Cutting a C₂₂H₁₆ hydrocarbon with four hexagons into fragments: lower bounds in the Hubbard model

The molecule is C₂₂H₁₆, with the SMILES C=C1C=CC=C2C=C3C=CC(=CC4=CC=CC=C4)C=C3C=C12. Its 22 carbons, numbered in that order, have one π orbital each, and the 25 bonds are 1–2–…–18, 19–20–21–22, 2–22, 6–22, 8–20, 11–19 and 13–18. The Hamiltonian is H = −t Σ hᵢⱼ + U Σ nᵢ↑nᵢ↓, where hᵢⱼ = Σσ (c†ᵢσ cⱼσ + h.c.) hops along a bond. Here t = 1 and U = 4, so energies are in units of t.

We bound E₀, the lowest energy of this finite lattice model with 22 π electrons, using interacting pieces of at most six atoms.

Bounds are rounded outwards (lower ones down, upper ones up), unless marked “about”. Gaps and percentages come from the printed numbers.

From above, the best determinant found, which breaks spin symmetry with |n↑ − n↓| up to 0.89, gives −11.530 and a matrix-product state of bond dimension 300 gives E₀ ≤ −13.905, with a hopping energy of −23.7. For a lower bound, put xᵢ = nᵢ − 1 and qᵢ = xᵢ²/2. Since Σxᵢ = 0, the on-site terms equal 4Σqᵢ. If H is cut into pieces, E₀ is at least the sum of their lowest eigenvalues, each taken over all electron numbers N and spins S (Anderson's bound).

Start with the bonds. Each term is shared equally among those of the 25 pieces that contain it. Like pieces share a row.

piece | how many | N, S | energy ≥
−h₁₂ + 4q₁ + (4/3)q₂ | 1 | 2, 0 | −1.0704
−h₂₃ + (4/3)q₂ + 2q₃ | 14 | 2, 0 | −1.3334
−h₂,₂₂ + (4/3)(q₂ + q₂₂) | 3 | 2, 0 | −1.4416
−h₃₄ + 2(q₃ + q₄) | 7 | 2, 0 | −1.2361

So E₀ ≥ −1.0704 − 14×1.3334 − 3×1.4416 − 7×1.2361 = −32.7155. The pieces' ground states disagree: ⟨q₂⟩ is 0.111 in {1, 2} but 0.171 in {2, 22} (the symmetry-averaged trial state has 0.124). Moving a little of a term to the piece where it contributes the higher energy raises the sum.

The next table tunes the shares, then adds a free-electron piece that spans the whole graph (its minimum is −Σ|one-electron levels|), and then lets overlapping pieces trade terms Sᵢ·Sⱼ, xᵢxⱼ and longer hops that cancel in the sum. A piece that lies inside a larger one is dropped. A linking piece is a bond that those rings miss, with its neighbours if that makes at most six.

pieces | how many | atoms in each | equal | tuned | free piece | trades | gap/hopping energy | seconds
bonds | 25 | 2 | −32.72 | −32.63 | −24.75 | −24.75 | 46% | 5.5
stars (an atom and its neighbours) | 21 | 3–4 | −19.58 | −16.94 | −16.94 | −16.73 | 12% | 7.3
connected triples | 35 | 3 | −21.53 | −19.59 | −19.22 | −19.18 | 22% | 13
hexagons with linking pieces | 7 | 4–6 | −17.72 | −16.57 | −16.55 | −16.26 | 9.9% | 17
connected sets of four | 54 | 4 | −21.13 | −16.55 | −16.55 | −15.94 | 8.6% | 79
bonds with all their neighbours | 24 | 4–6 | −19.02 | −16.00 | −16.00 | −15.40 | 6.3% | 62

For the bonds with all their neighbours, the three steps remove 59%, 0% and 12% of the equal shares' gap. The connected sets of four end above the hexagons with linking pieces, although the latter have up to six atoms. Without the free piece, the tuned bonds do worse than simply dropping U, which gives about −29.66.

Here is a whole certificate on the hexagons with linking pieces, with the shares from the column “tuned” rounded. A piece's slack is its mean in the trial state less its bound.

piece | copies | N, S | energy ≥ | slack
−h₁₂ − 0.6h₂₃ − 0.9h₂,₂₂ + 4q₁ + 4.3q₂ − 0.1q₃ + 0.3q₂₂ | 1 | 3, 1/2 or 5, 1/2 | −1.665 | 0.255
−0.4h₂₃ − 0.1h₂,₂₂ − (h₃₄ + h₄₅ + h₅₆) − 0.5h₆,₂₂ − 0.3q₂ + 4.1q₃ + 4(q₄ + q₅) + 2.1q₆ + 1.2q₂₂ | 1 | 6, 0 | −2.595 | 0.426
−(h₆₇ + h₇₈ + h₂₀,₂₁ + h₂₁,₂₂) − 0.5h₆,₂₂ − 0.4h₈,₂₀ + 1.9q₆ + 4(q₇ + q₂₁) + 1.8q₈ + 1.7q₂₀ + 2.5q₂₂ | 1 | 6, 0 | −3.558 | 0.813
−(h₈₉ + h₉,₁₀ + h₁₉,₂₀) − 0.6h₈,₂₀ − 0.3h₁₀,₁₁ − 0.4h₁₁,₁₉ + 2.2q₈ + 4q₉ + 3.5q₁₀ − 0.1q₁₁ + 3.8q₁₉ + 2.3q₂₀ | 1 | 6, 0 | −2.944 | 0.626
−0.7h₁₀,₁₁ − 0.8h₁₁,₁₂ − 0.6h₁₁,₁₉ − 0.1h₁₂,₁₃ + 0.5q₁₀ + 4.2q₁₁ + 2q₁₂ − 0.1q₁₃ + 0.2q₁₉ | 1 | 4, 1 or 6, 1 | −1.389 | 0.232
−0.2h₁₁,₁₂ − 0.9h₁₂,₁₃ − 0.7(h₁₃,₁₄ + h₁₃,₁₈) − 0.1q₁₁ + 2q₁₂ + 4.7q₁₃ + 0.4(q₁₄ + q₁₈) | 1 | 5, 1/2 | −1.602 | 0.255
−0.3(h₁₃,₁₄ + h₁₃,₁₈) − (h₁₄,₁₅ + h₁₅,₁₆ + h₁₆,₁₇ + h₁₇,₁₈) − 0.6q₁₃ + 3.6(q₁₄ + q₁₈) + 4(q₁₅ + q₁₆ + q₁₇) | 1 | 5, 1/2 or 7, 1/2 | −2.868 | 0.108

So E₀ ≥ −1.665 − 2.595 − 3.558 − 2.944 − 1.389 − 1.602 − 2.868 = −16.621. The slacks add up to 2.715, which is this certificate's gap up to rounding, and 30% of that lies in the piece on {6, 7, 8, 20, 21, 22}. The best entry in the table of all the cuts gives −15.40 ≤ E₀ ≤ −13.905.